Temple and Lehmann bounds for the Debye-screened Cornell potential for bottomonium in the s wave

In the continuum in three dimensions, H = −0.2∇² + V(r), in GeV and GeV⁻¹, for two quarks of mass 5, with V(r) = −0.5e^(−0.4r)/r + 0.5(1 − e^(−0.4r)). Bound the lowest level E with ℓ = 0, using N-term polynomials in r times r e^(−1.5r) or in r² times r e^(−0.6r²) as reduced radial functions. Errors are relative to the binding energy below V(∞) = 0.5.

Bounds are rounded outwards (lower ones down, upper ones up), and Temple's parameter ρ is rounded down. Errors and the gap come from the printed numbers.

Temple's bound, E ≥ ⟨H⟩ − σ²/(ρ − ⟨H⟩) with σ² = ⟨H²⟩ − ⟨H⟩², follows from (H − E)(H − ρ) ≥ 0. It needs a ρ above ⟨H⟩ and no higher than the rest of this sector's spectrum. Interval arithmetic shows V ≥ 0.4999 − 0.686/r. That Coulomb potential, a constant plus 0.2[−b/r] with b = 3.43, adds 0.2[−b²/(2n + 2)²] to that constant for n nodes. It therefore has its second level at 0.4999 + 0.2[−(3.43/4)²] ≈ 0.3528, so take ρ = 0.35. For reference, node counting gives 0.020077218 < E < 0.020077219. The tables give the N-term Ritz upper bound, that state's variance and Temple bound, and Lehmann's lower bound. Brackets give errors from the middle of the node count's interval.

For u = r e^(−1.5r), Hu/u = 0.6/r + 0.05 − 0.5e^(−0.4r)/r − 0.5e^(−0.4r). ⟨1/r⟩ = 3/2 = 1.5, ⟨e^(−0.4r)/r⟩ = 675/578 ≈ 1.16782 and ⟨e^(−0.4r)⟩ = 3375/4913 ≈ 0.686953, so ⟨H⟩ ≈ 0.0226135. The square is 0.36/r² + 0.06/r + 0.0025 − 0.6e^(−0.4r)/r² − 0.65e^(−0.4r)/r − 0.05e^(−0.4r) + 0.25e^(−0.8r)/r² + 0.5e^(−0.8r)/r + 0.25e^(−0.8r), so ⟨H²⟩ ≈ 1.62000000 + 0.09000000 + 0.00250000 − 2.38235294 − 0.75908304 − 0.03434765 + 0.88815789 + 0.46745152 + 0.12301356 ≈ 0.015339 and σ² ≈ 0.014828. Temple subtracts 0.014828/0.32739 ≈ 0.04529.
With u normalized and ru added, the matrices of 1, H and H² are S ≈ [[1, 1], [1, 1.33333]], H ≈ [[0.0226135, 0.00345602], [0.00345602, 0.207049]] and G ≈ [[0.0153393, −0.0668996], [−0.0668996, 0.347048]]. From the unrounded entries, Ritz's equation is λ² − 0.690865λ + 0.0140105 ≈ 0. Lehmann's bound, the best Temple bound in the span, is the root below ρ of det(G − ρH − λ(H − ρS)), here λ² − 3.96118λ + 0.0740854 ≈ 0.
N | Ritz | its σ² | its Temple bound | Lehmann
1 | 0.0227 (0.55%) | 0.0148 | −0.023 (9.0%) | −0.023 (9.0%)
2 | 0.02092 (0.18%) | 0.00420 | 0.008 (2.5%) | 0.0187 (0.29%)
3 | 0.020104 (0.0056%) | 0.000113 | 0.01976 (0.066%) | 0.020047 (0.0063%)
4 | 0.02007739 (0.000036%) | 3.56×10⁻⁶ | 0.020066 (0.0023%) | 0.0200745 (0.00057%)
6 | 0.020077245 (5.5×10⁻⁶%) | 4.45×10⁻⁷ | 0.0200758 (0.00030%) | 0.02007708 (0.000029%)
At N = 6 (0.1 s), the Ritz state's innermost 1% of probability carries 86% of σ², and its outermost 1% carries 2%. The node count's ρ = 0.401 would take Lehmann's bound to 0.020077165 (0.000011%).

For u = r e^(−0.6r²), Hu/u = 1.22 − 0.288r² − 0.5e^(−0.4r)/r − 0.5e^(−0.4r). ⟨r²⟩ = 5/4 = 1.25, ⟨e^(−0.4r)/r⟩ ≈ 0.9067804 and ⟨e^(−0.4r)⟩ ≈ 0.6721124, so ⟨H⟩ ≈ 0.0705536. The square is 1.4884 − 0.70272r² + 0.082944r⁴ − 1.22e^(−0.4r)/r − 1.22e^(−0.4r) + 0.288r e^(−0.4r) + 0.288r²e^(−0.4r) + 0.25e^(−0.8r)/r² + 0.5e^(−0.8r)/r + 0.25e^(−0.8r), so ⟨H²⟩ ≈ 1.488400 − 0.878400 + 0.216000 − 1.106272 − 0.819977 + 0.185366 + 0.211066 + 0.415170 + 0.341259 + 0.116111 ≈ 0.168723 and σ² ≈ 0.163745. Temple subtracts 0.163745/0.279446 ≈ 0.5860.
Adding r²u gives S ≈ [[1, 1.25], [1.25, 2.60417]], H ≈ [[0.0705536, 0.0867499], [0.0867499, 0.830106]] and G ≈ [[0.168723, 0.0813735], [0.0813735, 0.729715]]. From the unrounded entries, Ritz's equation is λ² − 0.765086λ + 0.0489997 ≈ 0. Lehmann's is λ² − 0.983725λ − 0.604757 ≈ 0.
N | Ritz | its σ² | its Temple bound | Lehmann
1 | 0.071 (11%) | 0.1637 | −0.516 (112%) | −0.516 (112%)
2 | 0.071 (11%) | 0.163 | −0.514 (111%) | −0.429 (94%)
3 | 0.041 (4.4%) | 0.149 | −0.442 (96%) | −0.274 (61%)
4 | 0.040 (4.2%) | 0.1536 | −0.456 (99%) | −0.256 (58%)
6 | 0.032 (2.5%) | 0.1485 | −0.435 (95%) | −0.196 (45%)
8 | 0.0279 (1.6%) | 0.143 | −0.417 (91%) | −0.167 (39%)
At N = 8 (2.2 s), the Ritz state's innermost 1% of probability carries 82% of σ², and its outermost 1% carries 1%.

With ρ = 0.35, the tables give at best 0.02007708 ≤ E ≤ 0.020077245, a gap of 0.000034%.